Ground-state phase diagram of the Ising model on the chain

The infinite chain has a site at every integer x, and R is the distance between two sites. Each site has a spin σ = ±1, and H = Σ J σᵢσⱼ, counting each pair once, with couplings labelled by symmetry class.

class | R² | example | pairs per site
1 | 1 | 0 to 1 | 1
2 | 4 | 0 to 2 | 1
5 | 25 | −4 to 1 | 1
6 | 36 | −4 to 2 | 1

Bound the ground-state energy per site, E₀, for all real J₁, J₂, J₅ and J₆.

With spatial averages C = ⟨σᵢσⱼ⟩, the energy per site is E = J₁C₁ + J₂C₂ + J₅C₅ + J₆C₆. An inequality that holds in every state of a small cluster can be averaged over all the cluster's symmetry images. That makes it a linear constraint on these moments in any configuration, periodic or not. Below, a, b, c, … are the values on a cluster's sites, in order, and brackets give the classes of their pairs.

On the straight row a at 0, b at 1, c at 2 [ab, bc in class 1; ac in 2], ⟨(a−b+c)²⟩ = 3 − 4C₁ + 2C₂ ≥ 1, as the sum is odd, so L₁ = 1 − 2C₁ + C₂ ≥ 0.
On the straight row a at −5, b at 0, c at 1 [bc in 1; ab in 5; ac in 6], (a−b+c)² ≥ 1 gives L₂ = 1 − C₁ − C₅ + C₆ ≥ 0.
On the sites of L₂, (a+b−c)² ≥ 1 gives L₃ = 1 − C₁ + C₅ − C₆ ≥ 0.
On the sites of L₂, (b+c−a)² ≥ 1 gives L₄ = 1 + C₁ − C₅ − C₆ ≥ 0.
On the sites of L₂, (a+b+c)² ≥ 1 gives L₅ = 1 + C₁ + C₅ + C₆ ≥ 0.
On the sites of L₁, (a+b+c)² ≥ 1 gives L₆ = 1 + 2C₁ + C₂ ≥ 0.
On the straight row a at 3, b at 2, c at 0, d at −2 [ab in 1; bc, cd in 2; da in 5], one of a = b, b = c, c = d, d ≠ a must fail. Their failure rates obey (1 − C₁)/2 + 2(1 − C₂)/2 + (1 + C₅)/2 ≥ 1, or L₇ = 2 − C₁ − 2C₂ + C₅ ≥ 0.
On the straight row a at 4, b at 2, c at 0, d at −2 [ab, bc, cd in 2; da in 6], one of a = b, b = c, c = d, d ≠ a must fail. Their failure rates obey 3(1 − C₂)/2 + (1 + C₆)/2 ≥ 1, or L₈ = 2 − 3C₂ + C₆ ≥ 0.
On the straight row a at 4, b at −2, c at 0, d at 2 [bc, cd, da in 2; ab in 6], one of a = b, b ≠ c, c ≠ d, d ≠ a must fail. Their failure rates obey (1 − C₆)/2 + 3(1 + C₂)/2 ≥ 1, or L₉ = 2 + 3C₂ − C₆ ≥ 0.
On the straight row a at 0, b at −2, c at 3, d at 1 [da in 1; ab, cd in 2; bc in 5], one of a = b, b = c, c = d, d ≠ a must fail. Their failure rates obey 2(1 − C₂)/2 + (1 − C₅)/2 + (1 + C₁)/2 ≥ 1, or L₁₀ = 2 + C₁ − 2C₂ − C₅ ≥ 0.
On the straight row a at −2, b at −1, c at 0, d at 1, e at 2, f at 3, g at 4, add these lines, whose means follow the arrows:
  −(ab + bc + cd + de + ef + fg) → −6C₁
  ac + bd + ce + df + eg → 5C₂
  af + bg → 2C₅
  −ag → −C₆
Over 2⁷ states the least sum is −4, so L₁₁ = 4 − 6C₁ + 5C₂ + 2C₅ − C₆ ≥ 0.
On the sites of L₁₁, add:
  ab + bc + cd + de + ef + fg → 6C₁
  ac + bd + ce + df + eg → 5C₂
  −(af + bg) → −2C₅
  −ag → −C₆
Over 2⁷ states the least sum is −4, so L₁₂ = 4 + 6C₁ + 5C₂ − 2C₅ − C₆ ≥ 0.

These enclose a polytope with 11 vertices. As E is linear, its least value at a vertex bounds E₀ from below.

vertex | k with Lₖ = 0 | C₁ | C₂ | C₅ | C₆ | E
I | 1, 2, 3, 4, 7, 8, 10 | 1 | 1 | 1 | 1 | J₁ + J₂ + J₅ + J₆
II | 3, 4, 5, 6, 7, 8, 10 | −1 | 1 | −1 | 1 | J₂ + J₆ − J₁ − J₅
III | 3, 4, 6, 9, 12 | −1/3 | −1/3 | −1/3 | 1 | (3J₆ − J₁ − J₂ − J₅)/3
IV | 1, 2, 5, 6, 9, 11, 12 | 0 | −1 | 0 | −1 | −J₂ − J₆
V | 1, 2, 4, 9, 12 | 1/5 | −3/5 | 1 | 1/5 | (J₁ − 3J₂ + 5J₅ + J₆)/5
VI | 2, 4, 6, 10, 12 | −3/5 | 1/5 | 1 | −3/5 | (J₂ + 5J₅ − 3J₁ − 3J₆)/5
VII | 1, 3, 4, 9, 11 | 1/3 | −1/3 | 1/3 | 1 | (J₁ − J₂ + J₅ + 3J₆)/3
VIII | 1, 3, 5, 7, 11 | 3/5 | 1/5 | −1 | −3/5 | (3J₁ + J₂ − 5J₅ − 3J₆)/5
IX | 3, 5, 6, 9, 11 | −1/5 | −3/5 | −1 | 1/5 | (J₆ − J₁ − 3J₂ − 5J₅)/5
X | 1, 2, 5, 7, 8 | 2/3 | 1/3 | −2/3 | −1 | (2J₁ + J₂ − 2J₅ − 3J₆)/3
XI | 2, 5, 6, 8, 10 | −2/3 | 1/3 | 2/3 | −1 | (J₂ + 2J₅ − 2J₁ − 3J₆)/3

Periodic structures realize these:
I: σ = +1 everywhere.
II: σ = −1 only where x ≡ 0 mod 2 (2-site cell).
III: σ = −1 only where x ≡ 0 mod 3 (3-site cell).
IV: σ = −1 only where x ≡ 0, 1 mod 4 (4-site cell).
V: σ = −1 only where x ≡ 0, 1 mod 5 (5-site cell).
VI: σ = −1 only where x ≡ 0, 2 mod 5 (5-site cell).
VII: σ = −1 only where x ≡ 0, 1, 2 mod 6 (6-site cell).
VIII: σ = −1 only where x ≡ 0, 1, 2, 3, 4 mod 10 (10-site cell).
IX: σ = −1 only where x ≡ 0, 1, 3, 4, 7 mod 10 (10-site cell).
X: σ = −1 only where x ≡ 0, 1, 2, 3, 4, 5 mod 12 (12-site cell).
XI: σ = −1 only where x ≡ 0, 1, 3, 5, 8, 10 mod 12 (12-site cell).

As all 11 are realized, the bound is always exact. A realized vertex is a ground state wherever no adjacent vertex (in brackets) is lower, for example:
IX: 2J₂ + J₆ ≥ J₁ (II), 2J₂ + 5J₅ + 6J₆ ≥ J₁ (III), J₁ + 5J₅ ≥ 2J₂ + 6J₆ (IV), 2J₁ + J₂ + 5J₅ + 3J₆ ≥ 0 (VII), J₁ + J₂ ≥ J₆ (VIII).
X: J₁ + 2J₂ + 5J₅ + 6J₆ ≥ 0 (I), 2J₂ + 6J₆ ≥ 5J₁ + J₅ (II), J₅ ≥ J₁ + 2J₂ (IV), 6J₆ ≥ J₁ + 2J₂ + 5J₅ (VIII), J₅ ≥ J₁ (XI).
XI: 5J₁ + 2J₂ + J₅ + 6J₆ ≥ 0 (I), 2J₂ + 6J₆ ≥ J₁ + 5J₅ (II), J₁ ≥ 2J₂ + J₅ (IV), J₁ + 5J₅ + 6J₆ ≥ 2J₂ (VI), J₁ ≥ J₅ (X).

The last table starts from the box in which each moment has its own range, and admits the Lₖ by cluster size. It counts the region's vertices and those that a structure realizes. The searches whose results were kept took 0.3 s.

inequalities | vertices | realized | relative volume
none | 16 | 2 | 7.26
up to 3 sites | 8 | 3 | 1.51
up to 4 sites | 13 | 11 | 1.04
up to 7 sites | 11 | 11 | 1.00